Onsager's bound for 45 ions in a round harmonic trap

45 classical point ions move in three dimensions: 30 of kind A (charge q = 1, stiffness s = 1) and 15 of kind B (charge q = 1, stiffness s = 2). A pair at distance r has the energy qq′/r, and the trap gives each particle qsρ²/2, where ρ is its distance from the centre. Enclose the lowest energy E₀.

Bounds are rounded outwards (lower ones down, upper ones up). Percentage gaps come from the printed bounds.

Onsager's idea is to smear each charge over a ball of radius a. By Newton's theorem that can only lower the repulsions, and it adds the self-energy 3q²/(5a). The result is a charged fluid, whose energy is convex in its density, so it can't lie below the fluid's equilibrium.

The fluid. A layer that encloses the charge y balances at ρ³ = y/s, and adds (3/2)(sy²)^(1/3) per unit charge, whose integral is 0.9(sy⁵)^(1/3). Stiffer kinds lie inside, with empty gaps between them.
kind | y | ρ | energy
B | 0 to 15 | 0 to 1.957 | 103.452
A | 15 to 45 | 2.466 to 3.557 | 430.276
The total is 533.728.

Smearing also raises a particle's trap energy by (3/10)qsa². The two costs are least at a³ = q/s, when the ball has the fluid's density, and then total 0.9q²/a. The table uses the unrounded a.
kind | a | cost each | cost in all
A | 1 | 0.9 | 27.000
B | 0.7937 | 1.13393 | 17.009
Subtracting 44.009 gives E₀ ≥ 489.71.

The best of 300 numerical descents gives 489.71 ≤ E₀ ≤ 491.73. Its particles lie at these ρ:
kind | fluid | crystal | 2a | median distance to the nearest particle of any kind
A | 2.47–3.56 | 30 at 2.98–3.01 | 2.00 | 1.75
B | 0.00–1.96 | 1 at 0.00, 14 at 1.41–1.45 | 1.59 | 1.28

Overlapping balls account for 1.7% of the gap (uncertified, from unrounded values): 46 AA pairs within 2.00, the closest at 1.88 (under 0.1%); 18 AB pairs within 1.79, the closest at 1.60 (0.1%) and 50 BB pairs within 1.59, the closest at 1.28 (1.6%). The rest is the smeared crystal's energy above the fluid's. Relative to the correlation energy, 42.00, by which the crystal undercuts the 533.728 of the fluid, the gap is 4.8%. Other shapes, each at its best size, do no better:
smearing | lower bound | gap
hollow spheres | 487.52 | 10%
Gaussian clouds | 488.22 | 8.4%
balls of one radius, 0.909 | 489.15 | 6.1%

By the virial theorem the trap holds a third of E₀, so in any ground state its energy is between 163.23 and 163.91.